Ground state of a quantum graph with one independent loop and five Dirichlet ends

The wires are AC, AD, BI, CE, FI, HJ, BO, CO, IO of length 1; AB, EF, EG, FH, FO, HO of length 3. On each, the Hamiltonian is −d²/dx². At an end marked O, ψ = 0. At the vertices A to J, ψ is continuous and its outgoing slopes add up to zero. Bound the lowest level λ₁.

Bounds are rounded outwards (lower ones down, upper ones up), and the tabulated energies are rounded up. Gaps come from the printed bounds.

The total length is 27, and cutting AD, EG or HJ would isolate a part from O, so rearrangement onto an interval with one free end gives λ₁ ≥ π²/2916 ≥ 0.00338.

The torsion function w solves −w″ = 1. Its vertex values, named after the vertices, obey Σ(own − neighbour's)/ℓ = Σℓ/2, summed over a vertex's wires, of lengths ℓ:

14A − 2B − 6C − 6D = 15
−2A + 14B − 6I = 15
−2A + 6C − 2E = 3
−2A + 2D = 1
−6C + 10E − 2F − 2G = 21
−E + 6F − H − 3I = 15
−2E + 2G = 9
−2F + 10H − 6J = 21
−2B − 2F + 6I = 3
−2H + 2J = 1

So (A, B, C, D, E, F, G, H, I, J) = (2034, 1020, 1670, 2151, 2625, 1980, 3678, 2394, 1117, 2511)/234.

wire | ℓ | w, with x from the first end | maximum | ∫w | ∫w²
AB | 3 | 113/13 + x/18 − x²/2 | 8.694 at x = 1/18 | 21.83 | 163.8
AC | 1 | 113/13 − 19x/18 − x²/2 | 113/13 at A | 8.00 | 64.2
AD | 1 | 113/13 + x − x²/2 | 239/26 at D | 352/39 | 81.5
BI | 1 | 170/39 + 107x/117 − x²/2 | 4.777 at x = 107/117 | 4.65 | 21.6
CE | 1 | 835/117 + 536x/117 − x²/2 | 11.22 at E | 9.26 | 87.1
EF | 3 | 875/78 + 68x/117 − x²/2 | 11.39 at x = 68/117 | 413/13 | 338.7
EG | 3 | 875/78 + 3x − x²/2 | 613/39 at G | 1109/26 | 611.9
FH | 3 | 110/13 + 163x/78 − x²/2 | 10.65 at x = 163/78 | 30.29 | 306.9
FI | 1 | 110/13 − 373x/117 − x²/2 | 110/13 at F | 6.70 | 46.0
HJ | 1 | 133/13 + x − x²/2 | 279/26 at J | 412/39 | 111.6
BO | 1 | 170/39 − 301x/78 − x²/2 | 170/39 at B | 2.26 | 6.7
CO | 1 | 835/117 − 1553x/234 − x²/2 | 7.137 at C | 3.65 | 17.6
FO | 3 | 110/13 − 103x/78 − x²/2 | 110/13 at F | 14.94 | 92.7
HO | 3 | 133/13 − 149x/78 − x²/2 | 133/13 at H | 17.60 | 129.7
IO | 1 | 1117/234 − 500x/117 − x²/2 | 4.774 at I | 2.47 | 8.0

For a positive function, the least value of −w″/w is a lower bound (Barta), so λ₁ ≥ 1/max w ≥ 0.06362. As a trial state, w gives λ₁ ≤ ∫w/∫w² ≈ 215.66/2088.0, at most 0.1033.

Grounding one more vertex (ψ = 0 there) gives a lowest level of at most λ₂. The new torsion function peaks at 299/24 for A, 162/11 for B, 9.980 for C, 13.82 for D, 131/14 for E, 37/3 for F, 10.16 for G, 488/33 for H, 14.37 for I and 15.10 for J. With E grounded it has A = 32/7, B = 45/14, C = 85/42, D = 71/14, F = 40/7, G = 9/2, H = 62/7, I = 73/21, J = 131/14 and peaks at J, so Barta gives λ₂ ≥ 0.106.

With more digits, the energy of w is 215.660/2088.03 ≈ 0.103284, and its variance is 27/2088.03 − 0.103284² ≈ 0.002263. Temple's bound is 0.103284 − 0.002263/(0.106 − 0.103284), which leaves nothing. Each further step solves −v″ = w and replaces w by v. The table gives its energy and variance, and Temple's bound both with λ₂ ≥ 0.106 and with λ₂ ≥ 0.161, which an exact count of levels proves.

step | upper | variance | lower, with 0.106 | with 0.161 | smaller gap/upper | time so far
1 | 0.1033 | 0.002263 | no bound | 0.0640 | 38% | <1 ms
2 | 0.098421 | 0.0001325 | 0.08093 | 0.09630 | 2.2% | 3 ms
3 | 0.09746 | 3.2×10⁻⁵ | 0.09371 | 0.09695 | 0.52% | 5 ms
4 | 0.09718 | 9.8×10⁻⁶ | 0.09606 | 0.09702 | 0.16% | 7 ms

With the bound on λ₂ at 1.66 times the last energy, this converges slowly. On a wire of length ℓ, a solution of energy k² is fixed by its end values, which allows an exact count. The number of levels below k² is Σ⌊kℓ/π⌋ plus the number of negative Gaussian pivots of the vertex matrix with diagonal Σ cot kℓ and off-diagonals −1/sin kℓ.

Here every kℓ is below π, so only the pivots count.

k | pivots, A to J | count
0.3114 | 6.95, 6.73, 7.74, 1.20, 2.84, 4.78, 0.132, 4.11, 2.60, 0.0071 | 0
0.3115 | 6.95, 6.73, 7.73, 1.20, 2.84, 4.78, 0.131, 4.11, 2.58, −3.0×10⁻⁵ | 1

The count alone gives 0.096969 ≤ λ₁ ≤ 0.097033. The iteration's best lower bound is sharper, so in all 0.09702 ≤ λ₁ ≤ 0.097033.